He⁺ in a spherical cavity with a harmonic potential: local-energy bounds

In atomic units, H = −½∇² − 2/r + 0.03125r² acts in the 3D continuum region r < 4, with ψ = 0 at r = 4. Bound E, the lowest level with ℓ = 1, from both sides. Levels are counted within that sector.

Bounds, including intermediate ones, are rounded outwards (lower ones down, upper ones up). Gaps and shortfalls come from the printed numbers.

The term 0.03125r² is at least 0. Removing the wall at r = 4 lowers every level, to the Coulomb level n = 1 + 1 = 2, so E ≥ −2²/(2·2²) = −0.5000. A share 0.89 of the kinetic energy holds −2/r above its level n = 2, −0.5/0.89. The other 0.11 sees the empty cavity, whose lowest level exceeds 0.6309, so E ≥ 0.11·0.6309 − 0.5/0.89 ≥ −0.4924. The tangent 2/r ≤ (35/32)/r² + 32/35 turns the empty cavity's Bessel order 3/2 into 1/4. That function's first positive zero exceeds 2.78, so E ≥ 2.78²/32 − 32/35 ≥ −0.6728.

Put r = 4x and write the radial function as r f(x). On 0 < x < 1,
  Hf = [−x f″ − 4f′ − (16 − 16x³)f]/(32x).
The boundary condition is f(1) = 0. If f > 0 inside, E lies between the extremes of the local energy e = Hf/f (Barta). For e to stay finite, f needs f′(0) = −4f(0) (the cusp) and f″(1) = −4f′(1).

For f = a₀ + a₁x + a₂x² + a₃x³ that means 4a₀ + a₁ = 0, a₀ + a₁ + a₂ + a₃ = 0 and 2a₁ + 5a₂ + 9a₃ = 0, so f = 4 − 16x + 19x² − 7x³ = (1 − x)(4 − 12x + 7x²). It has a zero between 0 and 1/2, since f(1/2) = −1/8, and gives no bound.

Degree 5 allows:
  f = (1 − x)(16 − 48x + 64x² − 42x³ + 11x⁴) = 16 − 64x + 112x² − 106x³ + 53x⁴ − 11x⁵,
  f′ = −64 + 224x − 318x² + 212x³ − 55x⁴,
  f″ = 224 − 636x + 636x² − 220x³,
  32x·Hf = −96x + 116x² + 468x³ − 1432x⁴ + 1968x⁵ − 1696x⁶ + 848x⁷ − 176x⁸,
  e = (−24 + 5x + 122x² − 236x³ + 256x⁴ − 168x⁵ + 44x⁶)/(128 − 384x + 512x² − 336x³ + 88x⁴).
Expand both polynomials in x^j(1 − x)^(6 − j):
j | numerator | denominator | ratio
0 | −24 | 128 | −0.188
1 | −139 | 384 | −0.362
2 | −213 | 512 | −0.416
3 | −178 | 432 | −0.412
4 | −30 | 232 | −0.129
5 | 5 | 64 | 0.078
6 | −1 | 8 | −0.125
The denominators are positive, so f has no other zero and e is a weighted mean of the ratios. Rows 2 and 5, rounded outwards, prove −0.417 ≤ E ≤ 0.079. Subdivision sharpens that to −0.340 ≤ E ≤ −0.058, with e least near x = 0.42.

Degree 6 does better:
  f = (1 − x)(19 − 57x + 79x² − 62x³ + 27x⁴ − 5x⁵) = 19 − 76x + 136x² − 141x³ + 89x⁴ − 32x⁵ + 5x⁶,
  f′ = −76 + 272x − 423x² + 356x³ − 160x⁴ + 30x⁵,
  f″ = 272 − 846x + 1068x² − 640x³ + 150x⁴,
  32x·Hf = −144x + 362x² + 68x³ − 1360x⁴ + 2418x⁵ − 2336x⁶ + 1424x⁷ − 512x⁸ + 80x⁹,
  e = (−72 + 109x + 143x² − 537x³ + 672x⁴ − 496x⁵ + 216x⁶ − 40x⁷)/(304 − 912x + 1264x² − 992x³ + 432x⁴ − 80x⁵).
Expand both polynomials in x^j(1 − x)^(7 − j):
j | numerator | denominator | ratio
0 | −72 | 304 | −0.2368
1 | −395 | 1216 | −0.3248
2 | −715 | 2176 | −0.3286
3 | −707 | 2288 | −0.3090
4 | −386 | 1504 | −0.2566
5 | −149 | 608 | −0.2451
6 | −43 | 144 | −0.2986
7 | −5 | 16 | −0.3125
Rows 2 and 0 prove −0.3286 ≤ E ≤ −0.2368.

The next level in the sector is Δ ≈ 1.10 higher. Polynomials fitted to flatten e about a numerical solution's energy, checked exactly, give:
degree | lower | upper | gap/Δ | seconds
5 | −0.38 | −0.16 | 0.20 | 0.007
7 | −0.3006 | −0.2910 | 0.0087 | 0.009
9 | −0.29602 | −0.29578 | 2.2e-4 | 0.01
11 | −0.2959011 | −0.2958962 | 4.5e-6 | 0.02
14 | −0.295898692 | −0.295898680 | 1.1e-8 | 0.03

At E ≈ −0.2959 the eigenfunction's series begins 1 − 4x + 7.35x² − 8.63x³ + 7.99x⁴ − 6.84x⁵, and f/19 begins 1 − 4x + 7.16x² − 7.42x³ + 4.68x⁴ − 1.68x⁵. The printed f of degree 6 has ⟨r⟩ ≈ 1.817, against 1.810 for the eigenfunction (both uncertified). Its bounds are 0.083 Δ apart, while its mean energy is only 4.3e-5 Δ above E (from unrounded values). The comparison bounds fall short of the best upper bound by 0.19 Δ (free atom), 0.18 Δ (shared kinetic energy) and 0.34 Δ (inverse-square tangent).

The sector's lowest level of H + gr² is concave in g, with slope ⟨r²⟩. Local-energy bounds put it above −0.292199 at g = 0.001, above −0.299611 at g = −0.001 and below −0.295898 at g = 0. The two chords give 3.699 ≤ ⟨r²⟩ ≤ 3.713.